Density-matrix bounds for acrolein (H₂CCHCHO) as it twists about C2–C3, (4e, 4o)

The model geometry is planar Cs, with these bond lengths in Å: C1–C2 1.33; C2–C3 1.46; C3–O 1.20; C1–H1 1.08; C1–H2 1.08; C2–H3 1.08; C3–H4 1.11. Angles: C3–C2–C1 122°, O–C3–C2 125°, H3–C2–C1 122°, H1–C1–C2 122°, H2–C1–C2 121°, H4–C3–C2 114°. Dihedrals: O–C3–C2–C1 180°, C3–C2–C1–H1 180°. From there the two halves turn rigidly about C2–C3, until the dihedral C1–C2–C3–O is θ = 0°, 30°, 60°, 90°, 120°, 150° and 180°. At each point H is the Coulomb Hamiltonian of 4 electrons in the 4 natural orbitals of a singlet CASSCF/6-31G solution, with 13 inner orbitals kept full. This finite model is defined by its integrals in double precision, and its lower bounds say nothing about the continuum.

Orbitals at 180° (main atomic weights):
1: π(C–C, C–O); C3 2p 31%, O 2p 27%, C2 2p 26%
2: π(C1–C2, C3–O); O 2p 35%, C1 2p 32%, C2 2p 24%
3: π*(C1–C2, C3–O); C1 2p 36%, C3 2p 23%, O 2p 22%
4: π*(C–C, C–O); C3 2p 35%, C2 2p 32%, C1 2p 16%

E(θ) is H's lowest singlet eigenvalue, in millihartree (mEh) from −190.674 hartree. The correlation energy will mean its depth below the restricted Hartree–Fock solution of H that is reached from Φ, the closed-shell determinant of these orbitals with most weight in that state. How do the lower bounds hold up along this path, and do MP2 or coupled cluster fall below them?

Energy bounds are rounded outwards (lower ones down, upper ones up), and MP2, CCSD and CCSD(T) energies towards E. The bounds' gaps, and the percentages that follow, come from the printed numbers, and are rounded up where marked ≤.

⟨H⟩ is linear in the one- and two-electron density matrices (the moments), so its minimum under conditions that every state obeys is a lower bound, here certified in interval arithmetic. The minimizing moments are called the optimum. With annihilators a, occupations n = a†a and their total N, ⟨B†B⟩ ≥ 0 for any linear combination B of monomials aa (D), a†a† (Q) or a†a (G). For aaa (T1) or a†aa (T2), the three-electron terms cancel in ⟨B†B + BB†⟩ ≥ 0. The moments are spin-invariant, and obey the sum rules ⟨X(N − 4)⟩ = ⟨XS_z⟩ = 0 for X = 1 or a†a.

Full CI gives the trial state Ψ, which is numerically exact, so the gaps below are the lower bounds' own slack.
θ | natural occupations | weight of Φ | correlation energy | E ≤
0° | 1.93 1.89 0.12 0.07 | 0.91 | 69.3 | −67.077
30° | 1.92 1.89 0.11 0.07 | 0.91 | 69.5 | −65.177
60° | 1.92 1.90 0.10 0.08 | 0.91 | 70.6 | −60.628
90° | 1.91 1.91 0.09 0.09 | 0.91 | 71.6 | −57.791
120° | 1.92 1.90 0.11 0.08 | 0.91 | 70.9 | −60.109
150° | 1.92 1.89 0.12 0.07 | 0.91 | 69.7 | −66.130
180° | 1.93 1.89 0.12 0.06 | 0.91 | 69.4 | −69.499

Lower bounds, with each gap as a share of the correlation energy:
θ | DQ | DQG | DQG+T1 | DQG+T1+T2
0° | −93.6 (38%) | −68.459 (2.0%) | −67.102 (0.036%) | −67.078 (≤ 0.0015%)
30° | −90.4 (36%) | −66.217 (1.5%) | −65.199 (0.032%) | −65.178 (≤ 0.0015%)
60° | −82.4 (31%) | −60.959 (0.47%) | −60.642 (0.020%) | −60.629 (≤ 0.0015%)
90° | −75.70 (25%) | −57.838 (0.066%) | −57.814 (0.032%) | −57.793 (≤ 0.0028%)
120° | −75.89 (22%) | −60.331 (0.31%) | −60.116 (0.0099%) | −60.110 (≤ 0.0015%)
150° | −82.19 (23%) | −66.897 (1.1%) | −66.137 (0.010%) | −66.131 (≤ 0.0015%)
180° | −86.28 (24%) | −70.569 (1.5%) | −69.508 (0.013%) | −69.500 (≤ 0.0015%)
mean seconds | 0.02 | 0.04 | 0.04 | 0.1

Next is the DQG optimum, uncertified. An eigenvalue is the least value of a condition's mean square over B with coefficients of norm 1 (– if above −10⁻⁵).
θ | DQG gap | largest difference from Ψ's occupations | T1 eigenvalue | T2 eigenvalue | gap closed by T1
0° | 1.382 | 0.0031 | −0.0061 | −0.010 | 98%
30° | 1.040 | 0.0023 | −0.0050 | −0.0087 | 98%
60° | 0.331 | 0.0012 | −0.0021 | −0.0037 | 96%
90° | 0.047 | 0.0001 | −0.00010 | −0.00034 | 51%
120° | 0.222 | 0.0009 | −0.0014 | −0.0024 | 97%
150° | 0.767 | 0.0018 | −0.0040 | −0.0068 | 99.1%
180° | 1.070 | 0.0028 | −0.0051 | −0.0087 | 99.2%

At 0°, where the DQG gap is largest in mEh, Ψ has the leading weights |2200⟩ 0.909, |1111⟩ 0.038, |2020⟩ 0.030 (digits are occupations of that point's natural orbitals, in order). The DQG optimum violates T1, for example on orbitals 1 [π(C–C, C–O)], 2 [π(C1–C2, C3–O)] and 4 [π*(C–C, C–O)]. Take B₁ = a₄↑a₂↑a₁↓ and B₂ = a₄↓a₂↑a₁↑ (braces are anticommutators).
rounded mean of | Ψ | DQG
{B₁†, B₁} = n₁↓n₂↑n₄↑ + (1−n₁↓)(1−n₂↑)(1−n₄↑) = 1 − n₁↓ − n₂↑ − n₄↑ + n₁↓n₂↑ + n₁↓n₄↑ + n₂↑n₄↑ | 0.0147 | 0.0062
{B₂†, B₂} = n₁↑n₂↑n₄↓ + (1−n₁↑)(1−n₂↑)(1−n₄↓) | 0.0009 | 0.0005
{B₁†, B₂} = [n₂↑ + (1−n₂↑)]a†₁↓a†₄↑a₄↓a₁↑ = a†₁↓a†₄↑a₄↓a₁↑ | 0.0035 | 0.0065
In the last column the cross term's size exceeds the Cauchy–Schwarz limit √(0.0062×0.0005) = 0.0018. For B = B₁ − B₂, ⟨B†B + BB†⟩ = 0.0062 + 0.0005 − 2×0.0065 = −0.0063, against 0.0086 in Ψ. Alone, this 2×2 block gives E ≥ −67.962, closing 36% of the gap.

At 90°, Ψ has the leading weights |2200⟩ 0.909, |2020⟩ 0.044, |0202⟩ 0.042. The DQG optimum violates T1, for example on orbitals 1 [π(C3–O)], 2 [π(C1–C2)], 3 [π*(C1–C2)] and 4 [π*(C3–O)]. Take B₁ = a₃↓a₃↑a₂↑, B₂ = a₄↓a₃↑a₁↑ and B₃ = a₄↑a₃↓a₁↑.
rounded mean of | Ψ | DQG
{B₁†, B₁} = n₂↑n₃↑n₃↓ + (1−n₂↑)(1−n₃↑)(1−n₃↓) = 1 − n₂↑ − n₃↑ − n₃↓ + n₂↑n₃↑ + n₂↑n₃↓ + n₃↑n₃↓ | 0.000778 | 0.000821
{B₂†, B₂} = n₁↑n₃↑n₄↓ + (1−n₁↑)(1−n₃↑)(1−n₄↓) | 0.000129 | 0.000092
{B₃†, B₃} = n₁↑n₃↓n₄↑ + (1−n₁↑)(1−n₃↓)(1−n₄↑) | 0.000060 | 0.000058
{B₁†, B₂} = [n₃↑ + (1−n₃↑)]a†₂↑a†₃↓a₄↓a₁↑ = a†₂↑a†₃↓a₄↓a₁↑ | −0.000241 | −0.000271
{B₁†, B₃} = −[n₃↓ + (1−n₃↓)]a†₂↑a†₃↑a₄↑a₁↑ = −a†₂↑a†₃↑a₄↑a₁↑ | 0.000217 | 0.000229
{B₂†, B₃} = [n₁↑ + (1−n₁↑)]a†₃↑a†₄↓a₄↑a₃↓ = a†₃↑a†₄↓a₄↑a₃↓ | −0.000067 | −0.000021
For B = B₁ + 2B₂ − 2B₃, the last column gives ⟨B†B + BB†⟩ = 0.000821 + 4×0.000092 + 4×0.000058 − 4×0.000271 − 4×0.000229 + 8×0.000021 = −0.000411, against 0.000238 in Ψ. Alone, this 3×3 block gains next to nothing.

At 180°, Ψ has the leading weights |2200⟩ 0.909, |1111⟩ 0.038, |2020⟩ 0.031. The DQG optimum violates T1, for example on orbitals 1 [π(C–C, C–O)], 2 [π(C1–C2, C3–O)] and 4 [π*(C–C, C–O)]. Take B₁ = a₄↑a₂↑a₁↓ and B₂ = a₄↓a₂↑a₁↑.
rounded mean of | Ψ | DQG
{B₁†, B₁} = n₁↓n₂↑n₄↑ + (1−n₁↓)(1−n₂↑)(1−n₄↑) = 1 − n₁↓ − n₂↑ − n₄↑ + n₁↓n₂↑ + n₁↓n₄↑ + n₂↑n₄↑ | 0.0153 | 0.0071
{B₂†, B₂} = n₁↑n₂↑n₄↓ + (1−n₁↑)(1−n₂↑)(1−n₄↓) | 0.0007 | 0.0005
{B₁†, B₂} = [n₂↑ + (1−n₂↑)]a†₁↓a†₄↑a₄↓a₁↑ = a†₁↓a†₄↑a₄↓a₁↑ | 0.0030 | 0.0058
In the last column the cross term's size exceeds the Cauchy–Schwarz limit √(0.0071×0.0005) = 0.0019. For B = B₁ − B₂, ⟨B†B + BB†⟩ = 0.0071 + 0.0005 − 2×0.0058 = −0.0040, against 0.0100 in Ψ. Alone, this 2×2 block gives E ≥ −70.270, closing 28% of the gap.

MP2, CCSD (iterated from the CISD amplitudes) and CCSD(T) are floating-point values for the same H, on the restricted Hartree–Fock solution that Φ relaxes to. A ? means that the printed bounds do not decide. Unmarked values lie above E.
θ | HOMO–LUMO gap (hartree) | MP2 | CCSD | CCSD(T)
0° | 0.53 | −35.6 | −66.78 | −66.997
30° | 0.54 | −33.6 | −64.91 | −65.097
60° | 0.58 | −28.6 | −60.492 | −60.584
90° | 0.61 | −25.1 | −57.784 | −57.792 ?
120° | 0.57 | −27.7 | −59.994 | −60.070
150° | 0.54 | −34.3 | −65.89 | −66.053
180° | 0.53 | −37.9 | −69.24 | −69.425
None of the values shown falls below a lower bound.

One point's lower bound and another's upper bound enclose E(90°) − E(180°), which the trial energies put at 11.708.
conditions | at least | at most | width over that
DQG | −57.838 − (−69.499) = 11.661 | −57.791 − (−70.569) = 12.778 | 9.5%
DQG+T1 | −57.814 − (−69.499) = 11.685 | −57.791 − (−69.508) = 11.717 | 0.27%
DQG+T1+T2 | −57.793 − (−69.499) = 11.706 | −57.791 − (−69.500) = 11.709 | 0.026%
DQG proves that 180° is the lowest of these points in this orbital space, whereas DQ cannot rule out 0°, 30°, 60°, 90°, 120° or 150°.